Staging in an intercalation compound, with V₂, V₃, V₄, V₅, W and μ

Each gallery of an infinite layered host is empty or full, n = 0 or 1, and full galleries must be at least 2 apart. The energy is the sum over i of w = V₂nᵢ₋₂nᵢ + V₃nᵢ₋₃nᵢ + V₄nᵢ₋₄nᵢ + V₅nᵢ₋₅nᵢ + Wnᵢ₋₄nᵢ₋₂nᵢ − μnᵢ. Bound the least energy per gallery, E₀, over all sequences, for (V₂, V₃, V₄, V₅, W, μ) = (9, 4, −2, 1, 4, 15), (2, 2, 1, 2, 2, 3) and (3, 3, −3, 1, 1, 5).

A sequence is a walk v → v′ on 13 states, the last five symbols, and w(x) is the cost of appending x, with × if that is forbidden. For any function u, u(v′) − u(v) telescopes, so E₀ ≥ min [w + u(v′) − u(v)] over all steps. Any cycle's mean cost is an upper bound, and the best u reaches the minimum mean cycle.

For (9, 4, −2, 1, 4, 15), no step is cheaper than appending 1 to 01000, so E₀ ≥ −2 − 15 = −17. Howard's policy iteration chooses one step p from each state, at first the cheapest. It keeps the best cycle, reroutes the states that miss it, and solves u(v) = w − (cycle mean) + u(v′) along p. The next round takes the steps of least w + u(v′). The table gives each round's p, after rerouting, and its u.

v | w(0) | w(1) | p₁ | u₁ | p₂ | u₂
00000 | 0 | −15 | 1 | −13 | 1 | −13/2
00001 | 0 | × | 0 | 0 | 0 | 17/4
00010 | 0 | −6 | 1 | −2 | 0 | 0
00100 | 0 | −11 | 1 | −8 | 0 | −17/4
00101 | 0 | × | 0 | 2 | 0 | 17/4
01000 | 0 | −17 | 1 | −15 | 1 | −17/2
01001 | 0 | × | 0 | 1 | 0 | 17/4
01010 | 0 | −4 | 1 | 0 | 0 | 0
10000 | 0 | −14 | 1 | −12 | 1 | −11/2
10001 | 0 | × | 0 | 0 | 0 | 17/4
10010 | 0 | −5 | 1 | −1 | 0 | 0
10100 | 0 | −10 | 1 | −7 | 0 | −17/4
10101 | 0 | × | 0 | 2 | 0 | 17/4

Gaps are relative to the full range of the energy per gallery, from the minimum to the maximum mean cycle, 17/4.
Round 1: repeating (10) gives E₀ ≤ −2. The worst step, 10100 → 01000, gives E₀ ≥ −15 + 7 = −8, a gap of 141%.
Round 2: repeating (0010) gives E₀ ≤ −17/4. Take u = u₂. Then no excess Δ = w + u(v′) − u(v) + 17/4 is negative:

v | u | Δ(0) | Δ(1)
00000 | −13/2 | 17/4 | 0
00001 | 17/4 | 0 | ×
00010 | 0 | 0 | 5/2
00100 | −17/4 | 0 | 7/4
00101 | 17/4 | 0 | ×
01000 | −17/2 | 29/4 | 0
01001 | 17/4 | 0 | ×
01010 | 0 | 0 | 9/2
10000 | −11/2 | 13/4 | 0
10001 | 17/4 | 0 | ×
10010 | 0 | 0 | 7/2
10100 | −17/4 | 0 | 11/4
10101 | 17/4 | 0 | ×

Δ vanishes along 10001 → 00010 → 00100 → 01000 → 10001, which repeats (0001), which is stage 4, so E₀ = (V₄ − μ)/4 = −17/4. No other cycle ties. A cheapest fault, …(0001) 0010001 (0001)…, pays 7/4 on 00100 → 01001. Now vary μ alone. As E₀ is concave, certificates at the crossings and limits (not shown) prove the whole table.

a ground state | E₀ | range
(0) | 0 | μ ≤ −2
(0001) | (−2 − μ)/4 | −2 ≤ μ ≤ 20
(000101) | (7 − 2μ)/6 | 20 ≤ μ ≤ 26
(01) | (11 − μ)/2 | μ ≥ 26

For (2, 2, 1, 2, 2, 3), no step is cheaper than appending 1 to 00000, so E₀ ≥ −3.

v | w(0) | w(1) | p₁ | u₁ | p₂ | u₂
00000 | 0 | −3 | 1 | −2 | 1 | −2
00001 | 0 | × | 0 | 1/2 | 0 | 1/2
00010 | 0 | −1 | 1 | 0 | 1 | 0
00100 | 0 | −1 | 0 | −1/2 | 0 | −1/2
00101 | 0 | × | 0 | 1/2 | 0 | 1/2
01000 | 0 | −2 | 1 | −1 | 1 | −1
01001 | 0 | × | 0 | 1/2 | 0 | 1/2
01010 | 0 | 2 | 0 | 0 | 0 | 0
10000 | 0 | −1 | 1 | 0 | 0 | −3/2
10001 | 0 | × | 0 | 1/2 | 0 | 1/2
10010 | 0 | 1 | 0 | 0 | 0 | 0
10100 | 0 | 1 | 0 | −1/2 | 0 | −1/2
10101 | 0 | × | 0 | 1/2 | 0 | 1/2

Gaps are relative to the full range, 3/2.
Round 1: repeating (100010) gives E₀ ≤ −1/2. The worst step, 10000 → 00000, gives E₀ ≥ −2, a gap of 100%.
Round 2: repeating (100010) gives E₀ ≤ −1/2. Take u = u₂. Then no excess Δ = w + u(v′) − u(v) + 1/2 is negative:

v | u | Δ(0) | Δ(1)
00000 | −2 | 1/2 | 0
00001 | 1/2 | 0 | ×
00010 | 0 | 0 | 0
00100 | −1/2 | 0 | 1/2
00101 | 1/2 | 0 | ×
01000 | −1 | 0 | 0
01001 | 1/2 | 0 | ×
01010 | 0 | 0 | 3
10000 | −3/2 | 0 | 3/2
10001 | 1/2 | 0 | ×
10010 | 0 | 0 | 2
10100 | −1/2 | 0 | 5/2
10101 | 1/2 | 0 | ×

Δ vanishes along 10001 → 00010 → 00100 → 01000 → 10001, which repeats (0001), which is stage 4, so E₀ = (V₄ − μ)/4 = −1/2. Other cycles, such as (000001) and (000101), have no excess either. In all, 12 steps on 10 states lie on such cycles. The largest eigenvalue of their adjacency matrix is the root 1.2720 of x⁴ − x² − 1, whose logarithm, 0.241, is the residual entropy per gallery. Now vary μ alone.

a ground state | E₀ | range
(0) | 0 | μ ≤ 0
(000001) | −μ/6 | 0 ≤ μ ≤ 3
(000101) | (3 − 2μ)/6 | 3 ≤ μ ≤ 12
(01) | (5 − μ)/2 | μ ≥ 12

For (3, 3, −3, 1, 1, 5), no step is cheaper than appending 1 to 01000, so E₀ ≥ −3 − 5 = −8.

v | w(0) | w(1) | p₁ | u₁ | p₂ | u₂ | p₃ | u₃
00000 | 0 | −5 | 1 | 1 | 1 | 1 | 1 | 1
00001 | 0 | × | 0 | 4 | 0 | 4 | 0 | 4
00010 | 0 | −2 | 1 | 2 | 1 | 2 | 1 | 2
00100 | 0 | −2 | 1 | 5 | 0 | 0 | 0 | 0
00101 | 0 | × | 0 | 2 | 0 | 2 | 0 | 2
01000 | 0 | −8 | 1 | −2 | 1 | −2 | 1 | −2
01001 | 0 | × | 0 | 5 | 0 | 5 | 0 | 4
01010 | 0 | −4 | 1 | 0 | 1 | 0 | 1 | 0
10000 | 0 | −4 | 1 | 2 | 1 | 2 | 1 | 2
10001 | 0 | × | 0 | 4 | 0 | 4 | 0 | 4
10010 | 0 | −1 | 1 | 3 | 1 | 3 | 0 | 2
10100 | 0 | −1 | 1 | 6 | 0 | 0 | 0 | 0
10101 | 0 | × | 0 | 2 | 0 | 2 | 0 | 2

Gaps are relative to the full range, 2.
Round 1: repeating (10) gives E₀ ≤ −2. The worst step, 10100 → 01000, gives E₀ ≥ −2 − 6 = −8, a gap of 300%.
Round 2: repeating (10) gives E₀ ≤ −2. The worst step, 10010 → 00100, gives E₀ ≥ −3, a gap of 50%.
Round 3: repeating (10) gives E₀ ≤ −2. Take u = u₃. Then no excess Δ = w + u(v′) − u(v) + 2 is negative:

v | u | Δ(0) | Δ(1)
00000 | 1 | 2 | 0
00001 | 4 | 0 | ×
00010 | 2 | 0 | 0
00100 | 0 | 0 | 4
00101 | 2 | 0 | ×
01000 | −2 | 6 | 0
01001 | 4 | 0 | ×
01010 | 0 | 2 | 0
10000 | 2 | 1 | 0
10001 | 4 | 0 | ×
10010 | 2 | 0 | 1
10100 | 0 | 0 | 5
10101 | 2 | 0 | ×

Δ vanishes along 10101 → 01010 → 10101, which repeats (01), which is stage 2, so E₀ = (V₂ + V₄ + W − μ)/2 = −2. The only other such cycle, (0001), shares no state with it, so there is no residual entropy. Now vary V₄ alone.

a ground state | E₀ | range
(01) | (V₄ − 1)/2 | V₄ ≤ −3
(0001) | (V₄ − 5)/4 | −3 ≤ V₄ ≤ 1
(000101) | (V₄ − 7)/6 | 1 ≤ V₄ ≤ 7/4
(00000101) | −7/8 | V₄ ≥ 7/4